Bounds on ground-state correlations in the Hubbard model on the triangular necklace at n = 1

Spin-½ electrons move on an infinite one-dimensional lattice with sites A, B and C in each cell. Each cell's bonds, with the far end's cell offset in brackets, are of three types:
  α (in triangles): A–B, A–C
  β (in triangles): B–C
  γ (backbone): A–A(1)
Coordination numbers are 4 for A, and 2 for B and C.

  H = −Σ_bonds t T_ij + Σ_sites U d_i,

with T_ij = Σ_σ (c†_iσ c_jσ + h.c.), n_i = n_i↑ + n_i↓ and d_i = n_i↑ n_i↓. Here t = 1 and U = 16. There is n = 1 electron per site, and e is the ground-state energy per site. What can be proved about ⟨d(A0)⟩ and ⟨S(A0)·S(B0)⟩, with S_i the spin at i, and about other local means, in any ground state averaged over the translations and point symmetries of H? Sites are named by position, so B1 is site B of cell 1.

Bounds and proved ranges are rounded outwards (lower ends down, upper ends up). Percentages and ratios come from the printed numbers.

Averaging also over spin rotations changes none of the means bounded here. The state's expectation values (moments) have the given density, and obey four more kinds of constraint. Minimizing and maximizing a mean over all symmetric moments that do so is a semidefinite program, whose dual certifies the range.

Positivity: ⟨O†O⟩ ≥ 0 for every O on one bond, and for all linear combinations of the following. Operators are taken from windows: those of radius 0 to 3, counted in bonds, around the site B0 hold 1, 3, 5 and 11 sites. The largest supplies c_i; b_i. That of radius 2 supplies S_i; {n_i, n_i²}; c_i c_i; c†_i c_j; c_i c_j; ñ_i c_j; S_i c_j; c†_i c_j c_j; S_i S_j; S_i c_l; ñ_i c_l; S_i b_j. Here a pair i, j is a bond; l is two bonds from i; ñ_i = n_i − 1; b_iσ = (2n_i,−σ − 1)c_iσ. Adjoints and all spin components are included. Positivity is also imposed for all O on the sites A0 B0 C0, A0 B0 A1 and A0 A1 A2. These involve 539 moments and give e ≥ −0.18753.

Energy: a ground state lies below every trial state. Uncorrelated sites, filled at random so as to minimize just the on-site terms, have energy 0. A Hartree–Fock state in a quadrupled cell (local spins up to 0.49, hardly any net spin) gives e ≤ −0.13439. Matrix-product states of bond dimension 16, 40 and 100 give e ≤ −0.17747, −0.18060 and −0.18077. So the moments' energy is held below −0.18077.

Stationarity: ⟨[H, O]⟩ = 0 for every number-conserving O. A search among O of low degree gave 24 independent equations with no new moments, raising the bound to −0.18732. Of five simple examples, the three most violated without stationarity follow. We write P_ij = c†_i↑ c†_i↓ c_j↓ c_j↑ + h.c., X_ij = Σ_σ (c†_iσ c_jσ + h.c.) n_i,−σ, Y_ij = Σ_σ (c†_iσ c_jσ + h.c.)(n_i,−σ − n_j,−σ)², S_ij = ½ c†_i σ c_j + h.c. (σ being the Pauli matrices) and R_kij = c†_k↑ c†_k↓ (c_i↓ c_j↑ + c_j↓ c_i↑) + h.c.
O = Σ_σ n_i,−σ c†_iσ c_jσ − h.c., with i = A2, j = A1, gives after merging equivalent terms
  4⟨d(A1)⟩ − ⟨n(A1) n(A2)⟩ + 4⟨S(A1)·S(A2)⟩ + 2⟨P(A1,A2)⟩ + 8⟨Y(A1,A2)⟩ + 2⟨X(A1,B2)⟩ + ⟨X(A0,A2)⟩ − ⟨n(A2) T(A1,B2)⟩ + 4⟨S(A2)·S(A1,B2)⟩ + 2⟨R(A2,A1,B2)⟩ − 0.5⟨n(A2) T(A1,A3)⟩ + 2⟨S(A2)·S(A1,A3)⟩ + ⟨R(A2,A1,A3)⟩ = 0.
From the best trial state's unrounded means these terms are about 0.06, −1.00, −1.69, 0.02, 2.63, −0.01, 0.01, 0.02, −0.05, 0.02, 0.01, −0.04 and 0.02, which cancel to two decimals. Without stationarity, the moments found at the lowest and highest ⟨d(A0)⟩ make it −0.85 and 0.69.
O = Σ_σ n_i,−σ c†_iσ c_jσ − h.c., with i = A0, j = B0, gives after merging equivalent terms
  4⟨d(A0)⟩ − ⟨n(A0) n(B0)⟩ + 4⟨S(A0)·S(B0)⟩ + 2⟨P(A0,B0)⟩ + 9⟨X(A0,B0)⟩ − 8⟨X(B0,A0)⟩ + 8⟨Y(A0,B0)⟩ − 0.5⟨n(A0) T(B0,C0)⟩ + 2⟨S(A0)·S(B0,C0)⟩ + ⟨R(A0,B0,C0)⟩ − ⟨n(A0) T(B0,A1)⟩ + 4⟨S(A0)·S(B0,A1)⟩ + 2⟨R(A0,B0,A1)⟩ = 0.
From the best trial state's unrounded means these terms are about 0.06280, −0.99765, −0.00056, 0.00702, 0.71784, −0.46896, 0.94392, −0.24644, −0.00056, −0.00653, 0.01775, −0.04956 and 0.02088, with sum −0.00005. Without stationarity, the moments found at the lowest and highest ⟨d(A0)⟩ make it −0.34 and 0.41.
O = Σ_σ c†_iσ c_jσ − h.c., with i = B0, j = A0, gives after merging equivalent terms
  −2⟨n(A0)⟩ + 2⟨n(B0)⟩ − ⟨T(A0,B0)⟩ − 16⟨X(A0,B0)⟩ + 16⟨X(B0,A0)⟩ + ⟨T(B0,C0)⟩ + 2⟨T(B0,A1)⟩ = 0.
From the best trial state's unrounded means these terms are about −2.00562, 1.99718, −0.12455, −1.27616, 0.93792, 0.48575 and −0.01456, with sum −0.00004. Without stationarity, the moments found at the lowest and highest ⟨d(A0)⟩ make it 0.35 and −0.37.

Stability: the state is a ground state of H − μN for some chemical potential μ, so ⟨O†[H − μN, O]⟩ ≥ 0. This is imposed for linear combinations of one-site operators from the window of radius 2. Since μ is unknown, they have to conserve N. For Hermitian O it is the sum rule ⟨[O, [H, O]]⟩ ≥ 0:
  O = d(A0) gives 2⟨X(A0,B0)⟩ + 2⟨X(A0,A1)⟩ ≥ 0;
  O = n(A0) gives 2⟨T(A0,B0)⟩ + 2⟨T(A0,A1)⟩ ≥ 0.

The table has the proved ranges as constraints are added, and then as some are weakened again.
constraints | ⟨d(A0)⟩ | ⟨S(A0)·S(B0)⟩ | seconds
single bonds and energy | 0.0000 to 0.2089 | −0.750 to 0.248 | 0.1
positivity and energy | 0.0090 to 0.0278 | −0.243 to 0.014 | 4
+ stationarity | 0.0147 to 0.0209 | −0.223 to 0.013 | 4
+ stability | 0.0147 to 0.0209 | −0.223 to 0.013 | 4
all four, with the mean-field ceiling −0.13439 | 0.0067 to 0.0348 | −0.487 to 0.105 | 4
no energy ceiling | 0.0000 to 0.8216 | −0.488 to 0.250 | 3
no energy ceiling and no stability | 0.0000 to 0.9866 | −0.488 to 0.250 | 3
For ⟨d(A0)⟩, stationarity narrows the range by 67%. With no ceiling it is 133 times as wide, and there stability cuts 17% of the range. For ⟨S(A0)·S(B0)⟩, stationarity narrows the range by 8.2%. With no ceiling it is 3.1 times as wide.

With all constraints, the proved ranges are these, beside uncertified values.
mean | bonds apart | proved range | best trial state | mean field
⟨n(A0)⟩ | 0 | 0.9999 to 1.0045 | 1.0028 | 1.0000
⟨n(B0)⟩ | 0 | 0.9977 to 1.0001 | 0.9986 | 1.0000
⟨d(A0)⟩ | 0 | 0.0147 to 0.0209 | 0.0157 | 0.0134
⟨d(B0)⟩ | 0 | 0.0076 to 0.0099 | 0.0087 | 0.0058
⟨T(A0,A1)⟩ | 1 | 0.322 to 0.412 | 0.338 | 0.246
⟨T(A0,B0)⟩ | 1 | 0.118 to 0.236 | 0.125 | 0.188
⟨T(B0,C0)⟩ | 1 | 0.262 to 0.488 | 0.486 | 0.181
⟨S(A0)·S(B0)⟩ | 1 | −0.223 to 0.013 | −0.0001 | −0.127
⟨S(A0)·S(A1)⟩ | 1 | −0.482 to −0.347 | −0.424 | −0.242
⟨S(B0)·S(C0)⟩ | 1 | −0.733 to −0.279 | −0.733 | −0.114
⟨S(B0)·S(A1)⟩ | 2 | −0.066 to 0.124 | −0.002 | 0.123
⟨n(B0) n(C0)⟩ | 1 | 0.980 to 0.992 | 0.982 | 0.994
⟨n(A0) n(B0)⟩ | 1 | 0.9929 to 0.9989 | 0.9977 | 0.9942
⟨n(A0) n(A1)⟩ | 1 | 0.986 to 1.000 | 0.995 | 0.992
⟨n(A0) n(A2)⟩ | 2 | 0.986 to 1.020 | 1.005 | 1.000
⟨P(B0,C0)⟩ | 1 | 0.0079 to 0.0161 | 0.0149 | 0.0056

The sign of the spin correlation is antiferromagnetic for ⟨S(A0)·S(A1)⟩ and ⟨S(B0)·S(C0)⟩, and left open for ⟨S(A0)·S(B0)⟩ and ⟨S(B0)·S(A1)⟩. The ranges prove, for instance, ⟨d(A0)⟩ > ⟨d(B0)⟩, ⟨T(A0,A1)⟩ > ⟨T(A0,B0)⟩, ⟨T(B0,C0)⟩ > ⟨T(A0,B0)⟩ and ⟨S(A0)·S(B0)⟩ > ⟨S(A0)·S(A1)⟩. They exclude the mean-field value of 8 of these means. The energy itself is known to 3.6% of the 0.18077 gained over the uncorrelated sites: −0.18732 ≤ e ≤ −0.18077.